Ground-state energy of soft matter in 3 dimensions with the flat-topped repulsion exp(−(r/1.5)⁵)

Identical classical particles lie in 3 dimensions at mean density 1, with the pair energy v(r) = exp(−(r/1.5)⁵). They may coincide. Bound e₀, the infimum of the energy per particle e over all periodic configurations, with any cell and any number of particles in it.

Bounds are rounded outwards (lower ones down, upper ones up). Unless stated otherwise, gaps come from the printed bounds.

Poisson summation gives, for any smooth and rapidly falling radial h,
e = [ĥ(0) − h(0)]/2 + ½ Σ n (v − h)(r) + ½ Σ m ĥ(k),
where n is the mean number of partners at distance r, m ≥ 0 is the Bragg intensity at |k| > 0 (1 for each reciprocal vector of a lattice), and transforms use exp(−2πik·x). The first term is Cohn and Kumar's bound if h ≤ v and ĥ ≥ 0. Numerically v̂(0) = 12.63, and v̂ dips to −0.57 at k = 0.61, so h = v isn't allowed. The bcc crystal has its first Bragg shell at 1.122, and putting that at the dip would take (1.122/0.61)³ = 6.2 particles per site.

The best trial crystal from a wider scan, and four of its rivals, with each pair on a site costing v(0) = 1. Both v and e use the unrounded r, and e covers all shells, with the tail bounded.
crystal | per site | first three r (n) on other sites | v(r) | e, at most
fcc | 6 | 2.04 (72), 2.884 (36), 3.533 (144) | 0.00958, 3.8×10⁻¹², <10⁻¹² | 2.845
ideal hcp | 6 | 2.04 (72), 2.884 (36), 3.331 (12) | 0.00958, 3.8×10⁻¹², <10⁻¹² | 2.845
bcc | 6 | 1.983 (48), 2.289 (36), 3.238 (72) | 0.0177, 0.000253, <10⁻¹² | 2.930
fcc | 5 | 1.919 (60), 2.714 (30), 3.324 (120) | 0.0324, 3.7×10⁻⁹, <10⁻¹² | 2.972
ideal hcp | 5 | 1.919 (60), 2.714 (30), 3.134 (10) | 0.0324, 3.7×10⁻⁹, <10⁻¹² | 2.972
Thick alternating slabs of two crystals do better: fcc with 6 per site (volume 0.98 per particle, e ≤ 2.9021) and fcc with 5 per site (volume 1.11 per particle, e ≤ 2.5062). The lever rule gives them 11/13 and 2/13 of the particles, so e₀ ≤ 2.842.

A certificate of degree 3. With x = 0.3πr² and y = πk²/0.3, the transform takes x, x², x³ times e⁻ˣ to 1.5 − y, 3.75 − 5y + y², 13.125 − 26.25y + 10.5y² − y³ times 0.3^(−3/2) e⁻ʸ. So
h = (0.999 + 0.142x + 0.0992x² − 0.0432x³) e⁻ˣ has
ĥ = 0.3^(−3/2) (1.017 + 0.496y − 0.3544y² + 0.0432y³) e⁻ʸ.
Interval arithmetic proves h ≤ v and ĥ ≥ 0. It's nearly tight at r = 0 (v = 1.000, h = 0.9990), r = 2.02 (v = 0.01193, h = 0.01187) and k = 0.67 (ĥ = 0.00026). With ĥ(0) = 6.1893 it gives e₀ ≥ 2.59.

Higher degrees, verified in the same way, with the best of five widths. Gaps are relative to the upper bound. The shells (uncertified) are the first with a weight over 0.001 in the relaxed optimum, the cheapest n, m ≥ 0 that obey Poisson's formula to that degree. No configuration need have them.
degree | x/πr² | r (n) | k (m) | lower bound | gap | seconds (for that width)
3 | 0.3 | 0 (4.3), 2.024 (78.5) | 0.666 (14.9) | 2.601 | 8.5% | 0.08
7 | 0.3 | 0 (4.53), 2.023 (74.9), 3.398 (188) | 0.647 (13.5), 1.088 (34.6) | 2.698 | 5.1% | 0.1
15 | 0.3 | 0 (4.55), 2.022 (74.5), 3.317 (141) | 0.645 (13.4), 1.058 (25.3) | 2.709 | 4.7% | 0.2
27 | 0.5 | 0 (4.55), 2.022 (74.4), 3.313 (138) | 0.645 (13.4), 1.056 (24.9) | 2.709 | 4.7% | 0.3
41 | 0.6 | 0 (4.55), 2.022 (74.4), 3.314 (138) | 0.645 (13.4), 1.057 (24.9) | 2.709 | 4.7% | 0.5
So 2.709 ≤ e₀ ≤ 2.842.

The gap, from unrounded values, shell by shell in the best trial state (within a slab, m is multiplied by its density):
crystal, per site | shell | n or m | share of gap
fcc, 6 | r = 0 | 5 | under 0.1%
fcc, 6 | r = 2.026 | 72 | 0.1%
fcc, 6 | k = 0.605 | 8.16 | 32.3%
fcc, 6 | k = 0.698 | 6.12 | 18.5%
fcc, 5 | r = 0 | 4 | under 0.1%
fcc, 5 | r = 1.987 | 60 | 1.6%
fcc, 5 | k = 0.616 | 7.21 | 2.4%
fcc, 5 | k = 0.712 | 5.41 | 4.0%
The density difference between the slabs, which is intensity near k = 0, supplies 4.9%. Farther shells supply 36.2%.

The last h also proves e₀ ≥ 3.209ρ − 0.5 at every density ρ. If no two particles are closer than r₀, h ≤ v is only needed beyond it, and degree 41 gives e ≥ 2.714 for r₀ = 0.05, e ≥ 2.728 for r₀ = 0.1 and e ≥ 2.846 for r₀ = 0.2. So no configuration that keeps all particles 0.2 apart can reach e₀.